Weighted cluster bounds for the extended Hubbard model on the hyperhoneycomb lattice at n = 3/4

Spin-½ electrons move on an infinite three-dimensional lattice with sites A, B, C and D in each cell. Each cell's bonds, with the far end's cell offset in brackets, are of two types:
  α (zigzag chains): A–B, C–D, B–A(1,0,0), D–C(0,1,0)
  β (between chains): B–C, D–A(0,0,1)
Each site has three bonds.

  H = Σ_bonds [−t T_ij + V n_i n_j] + Σ_sites U d_i,

with T_ij = Σ_σ (c†_iσ c_jσ + h.c.), n_i = n_i↑ + n_i↓ and d_i = n_i↑ n_i↓. Here t = 1, V = 1.5 and U = 4. There are n = 3/4 electrons per site, or 3 per cell, and e is the ground-state energy per site. How well do clusters of 2 to 8 sites bound e from below?

Bounds are rounded outwards (lower ones down, upper ones up), and levels are rounded down unless marked “about”. Unless stated otherwise, gaps and percentages come from the printed numbers.

Single bonds. Sharing each site's terms equally among its bonds writes H − μ Σ n_i, with μ = 1.2, as a sum of two-site operators h.
  α, 4 per cell: h = −T_12 + 1.5 n_1 n_2 + (4/3)(d_1 + d_2) − 0.4(n_1 + n_2). Its covalent and even ionic singlets form [[0.7, −2], [−2, 8/15]]. With N = 0 to 4 electrons the lowest levels are 0, −1.4, 37/60 − (1/12)√577 ≥ −1.3851, 32/15 and 106/15.
  β, 2 per cell: the same h as α.
A cell has ⟨Σ n_i⟩ = 3, so e ≥ [4 × (−1.4) + 2 × (−1.4) + 1.2 × 3]/4 = −1.2000.

Upper bounds come from trial states. Uncorrelated sites, filled at random so as to minimize just the on-site terms, have energy 81/64. A Hartree–Fock state (local spins up to 0.26, a net spin of 0.12 per site, densities that differ by up to 0.65 on equivalent sites) gives e ≤ 0.1675. Separate rods holding 5/6 of the bonds, in matrix-product states of bond dimension 120, give e ≤ 0.2010. A gap is the distance from a lower bound to 0.1675, relative to the energy 81/64 − 0.1675 ≈ 1.0981 gained over the uncorrelated sites.

Anderson's clusters. Averaging a ground state over the lattice's symmetries keeps its energy and gives equivalent terms equal means. All sites are equivalent. So if a cluster operator h has the same total coefficient, for each type of term, as one cell of H − μ Σ n_i, then 4e − 3μ = ⟨h⟩, which is at least the lowest level λ of h over all sectors of particle number and Sᶻ. Each bound has its own best μ, and a cluster's means refer to a mixture of the lowest states of h with the right density. The table gives the lower bound on e when each total is shared equally, and when the shares are optimized. Sites are named by position, so B100 is site B of cell (1,0,0).
row | sites | shape | bonds | largest sector | equal weights | optimized | gap | seconds
(a) | A000 B000 C000 | path | 1α 1β | 9 | −0.9330 | −0.8601 | 94% | <0.1
(b) | A000 B000 C000 A100 | star | 2α 1β | 36 | −0.5737 | −0.3535 | 47% | 0.1
(c) | B000 C000 D000 B010 C010 | path | 2α 2β | 100 | −0.6900 | −0.5701 | 67% | 0.2
(d) | A000 B000 C000 D000 A100 | tree | 3α 1β | 100 | −0.5836 | −0.3211 | 44% | 0.2
(e) | B001 C100 D100 A101 B101 C110 | tree | 4α 1β | 400 | −0.5184 | −0.2750 | 40% | 0.3
(f) | A000 B000 C000 D000 A010 B010 C010 | path | 4α 2β | 1225 | −0.6104 | −0.4968 | 60% | 1
(g) | B001 C001 C100 D100 A101 B101 C110 | tree | 4α 2β | 1225 | −0.5703 | −0.2629 | 39% | 2
(h) | B001 C001 C100 D100 A101 B101 C101 C110 | tree | 4α 3β | 4900 | −0.6204 | −0.2561 | 39% | 6
(i) | A001 B001 C001 C100 D100 A101 B101 C110 | tree | 5α 2β | 4900 | −0.5292 | −0.2011 | 34% | 12
With equal weights (c), (d), (f), (g), (h) and (i) each lose to some smaller cluster. Optimized, (b) with 4 sites beats every equal-weight row.

Number the sites as listed, from 1. Row (a) has bonds α 12, β 23. Its optimized weights, at μ = 3.21, round to
  h = −4 T_12 − 2 T_23 + 3.46 d_1 + 11.53 d_2 + 1.01 d_3 + 6 n_1 n_2 + 3 n_2 n_3 − 3.39 n_1 − 6.49 n_2 − 2.96 n_3.
With 0, 1, 2, … electrons the lowest levels are about 0.00, −9.65, −13.072, −13.066, −12.83, 1.80, 26.32. The proved minimum gives e ≥ [−13.0716 + 3.21 × 3]/4 = −0.8604. A separate certificate, not shown, has less rounded coefficients, and its own minimum over all particle numbers gives −0.8601.

Row (d) has bonds α 12 25 34, β 23. Its optimized weights, at μ = 3.71, round to
  h = −3.55(T_12 + T_25)/2 − 0.45 T_34 − 2 T_23 + 3.12(d_1 + d_5)/2 + 10.83 d_2 + 2.13 d_3 − 0.08 d_4 + 5.87(n_1 n_2 + n_2 n_5)/2 + 0.13 n_3 n_4 + 3 n_2 n_3 − 5(n_1 + n_5)/2 − 7.7 n_2 − 2.35 n_3 + 0.21 n_4.
The levels are about 0.00, −9.22, −12.410, −12.413, −12.416, −12.416, −12.35, −11.71, −10.88, 0.81, 22.32. The proved minimum gives e ≥ [−12.4162 + 3.71 × 3]/4 ≥ −0.3216. A separate certificate with less rounded coefficients gives −0.3211.

Row (e) has bonds α 14 23 36 45, β 34. Its optimized weights, at μ = 3.74, round to
  h = −4(T_14 + T_23 + T_36 + T_45)/4 − 2 T_34 + 2.79(d_1 + d_2 + d_5 + d_6)/4 + 13.21(d_3 + d_4)/2 + 6(n_1 n_4 + n_2 n_3 + n_3 n_6 + n_4 n_5)/4 + 3 n_3 n_4 − 4.97(n_1 + n_2 + n_5 + n_6)/4 − 9.99(n_3 + n_4)/2.
The levels are about 0.00, −7.32, −10.97, −11.69, −12.321, −12.319, −12.26, −12.00, −11.70, −9.48, −5.14, 6.32, 22.08. The proved minimum gives e ≥ [−12.3208 + 3.74 × 3]/4 = −0.2752. A separate certificate with less rounded coefficients gives −0.2750.

Row (h) has bonds α 15 34 48 56, β 12 45 67. In its certificate, at μ = 3.62, h is the sum over rows of the coefficient times the average of the operators.
operators | equal share | mean at equal shares (uncertified) | optimized coefficient, rounded
T_ij on α bonds, total −4:
  T_15, T_56 | 1/2 | 0.91 | −2.27
  T_34, T_48 | 1/2 | 1.17 | −1.73
T_ij on β bonds, total −2:
  T_12, T_67 | 2/3 | 1.53 | −0.22
  T_45 | 1/3 | 0.29 | −1.78
d_i, total 16:
  d_1, d_6 | 1/4 | 0.13 | 2.6
  d_2, d_7 | 1/4 | 0.12 | 0.21
  d_3, d_8 | 1/4 | 0.03 | 1.31
  d_4 | 1/8 | 0.10 | 5.81
  d_5 | 1/8 | 0.06 | 6.07
n_i n_j on α bonds, total 6:
  n_1 n_5, n_5 n_6 | 1/2 | 0.20 | 3.02
  n_3 n_4, n_4 n_8 | 1/2 | 0.19 | 2.98
n_i n_j on β bonds, total 3:
  n_1 n_2, n_6 n_7 | 2/3 | 0.53 | 0.69
  n_4 n_5 | 1/3 | 0.20 | 2.31
n_i, total −14.48:
  n_1, n_6 | 1/4 | 0.81 | −2.87
  n_2, n_7 | 1/4 | 0.96 | −0.45
  n_3, n_8 | 1/4 | 0.71 | −2.46
  n_4 | 1/8 | 0.57 | −4.49
  n_5 | 1/8 | 0.47 | −4.21
The levels are about 0.00, −6.52, −10.10, −11.02, −11.77, −11.886, −11.884, −11.884, −11.883, −11.853, −11.79, −10.79, −9.29, −6.41, −1.78, 8.83, 23.04. The proved minimum gives e ≥ [−11.8860 + 3.62 × 3]/4 = −0.2565. A separate certificate with less rounded coefficients gives −0.2561. Equal weights let ⟨T_12⟩ exceed ⟨T_45⟩ by 1.24, and the optimum brings both to about 0.85.

Reweighting (h) gains 0.3643, or 46% of its gap at equal weights. By the unrounded bounds of separate runs, reweighting only n_i gives 33% of that gain, only T_ij gives 32%, only n_i n_j gives 10% and only d_i gives 9%. Reweighting all but n_i gives 62%, all but T_ij gives 64%, all but n_i n_j gives 96% and all but d_i gives 62%.

The gap 0.4236 of (h) splits among the terms of H by the difference of their uncertified means:
term | coefficient per site | mean in the bound | in the best trial state | part of the gap
T_ij on α bonds | −1 | 1.13564 | 0.80063 | 0.3350
T_ij on β bonds | −0.5 | 0.84620 | 0.81339 | 0.0164
d_i | 4 | 0.11008 | 0.13164 | 0.0862
n_i n_j on α bonds | 1.5 | 0.37133 | 0.37778 | 0.0097
n_i n_j on β bonds | 0.75 | 0.40718 | 0.37535 | −0.0239
These approximate parts add up to 0.4234.

Result: −0.2011 ≤ e ≤ 0.1675, a gap of 34%. The lower bound comes from row (i), by a separate certificate that is not shown.